Three different atoms in a one-dimensional trap

Atoms A, B and C of masses 1, 6 and 2 move on a continuous line, each in a harmonic trap with ħ = ω = 1. Pairs repel by gδ(x − x′), with g(AB) = 0, g(AC) = 0.5 and g(BC) = 2. E is the lowest level of odd parity of the internal motion, without the centre of mass's ½.

Bounds are rounded outwards (lower ones down, upper ones up); a tiny safety margin can shift even round values. Gaps come from the printed numbers.

In mass-scaled coordinates this is a plane oscillator, where a pair of reduced mass μ makes a δ line of strength γ = g√μ: 0.5√(2/3) = 0.40825 for AC and 2√(3/2) = 2.4495 for BC. Each ordering fills a wedge of angle φ, with cos²φ = (6/7) × (2/3)/1² = 4/7 (40.89°) for BAC, cos²φ = (6/7) × (3/2)/6² = 1/28 (79.11°) for ABC and cos²φ = (2/3) × (3/2)/2² = 1/4 (60.00°) for ACB. Free levels are 2, 2, 4, 4, 4, 4, 6, 6, …, and hard cores on all three pairs give 1 + 180°/79.11° in ABC, so 2 ≤ E ≤ 3.276.

In the free states with (1, 0) and (0, 1) quanta along and across AB, √π V = 0.40825 × [[4/7, 0.4949], [0.4949, 3/7]] + 2.4495 × [[1/28, −0.1856], [−0.1856, 27/28]] ≈ [[0.321, −0.253], [−0.253, 2.537]], with eigenvalues 0.292 and 2.566, so first order estimates 2 + 0.292/√π = 2.165.

Weinstein weakens each line by letting it act on only n Hermite modes. With G their free resolvent, each negative eigenvalue of 1/γ + G(ε) is a level lifted above ε. Take ε = 2.13 and the mode x exp(−x²/2), which leaves 0.63 for the motion across. On one line G = Γ(−0.065)/2Γ(0.435) = −3.93559. Between lines whose directions differ by θ, √π G = Σⱼ C(2j, j) 4⁻ʲ cos²ʲ⁻¹θ (cos²θ − 2j sin²θ)/(2j + 2 − ε):
AC and BC, θ = 180° − 60.00°: −√(1/4) × [−1/0.13 − (5/8)/1.87 − (33/128)/3.87 − (85/1024)/5.87 − 0.0246/7.87 + …], so the whole series gives G = 2.28816.
On AC and BC, 1/γ + G = [[2.44949 − 3.93559, 2.28816], [2.28816, 0.40825 − 3.93559]], with eigenvalues −5.01 and −0.0013. Of two free levels under 2.13, none can stay, so E ≥ 2.13. At 2.18, [[−0.275, 1.688], [1.688, −2.316]] lifts one of two, too few.

Rayleigh–Ritz with polynomials in each wedge's polar coordinates gives upper bounds. Gaps are relative to the shift from 2, about 0.131.
n | trial functions | lower | upper | gap | time
1 | 6 | 2.1300 | 2.1392 | 7.0% | 30 ms
2 | 18 | 2.13043 | 2.13088 | 0.34% | 40 ms
4 | 60 | 2.130505 | 2.130528 | 0.018% | 40 ms
8 | 126 | 2.1305199 | 2.1305237 | 0.0029% | 60 ms
16 | 270 | 2.13052278 | 2.13052346 | 0.00052% | 0.11 s
So 2.13052278 ≤ E ≤ 2.13052346. Eight modes give 2.000 without AC (whose trial ⟨V⟩ is 0.095) and 2.000 without BC (whose trial ⟨V⟩ is 0.007).

The same methods enclose the other low levels of this symmetry.
level | free | bounds (lower at n = 8) | all cores hard
second | 2 | [2.743282, 2.743294] | 1 + 180°/60.00° ≈ 4.000 in ACB
third | 4 | [4.000000, 4.000001] | 3 + 180°/79.11° ≈ 5.275 in ABC
fourth | 4 | [4.112465, 4.112474] | 1 + 180°/40.89° ≈ 5.402 in BAC
fifth | 4 | [4.628075, 4.628095] | 1 + 360°/79.11° ≈ 5.551 in ABC
sixth | 4 | [4.711869, 4.711888] | 3 + 180°/60.00° ≈ 6.000 in ACB

Scaling all couplings:
g(AC), g(BC) | lower at n = 16 | upper
0.05, 0.2 | 2.0160908 | 2.0160909
0.25, 1 | 2.0730929 | 2.0730931
1, 4 | 2.2126925 | 2.2126960
5, 20 | 2.402645 | 2.402691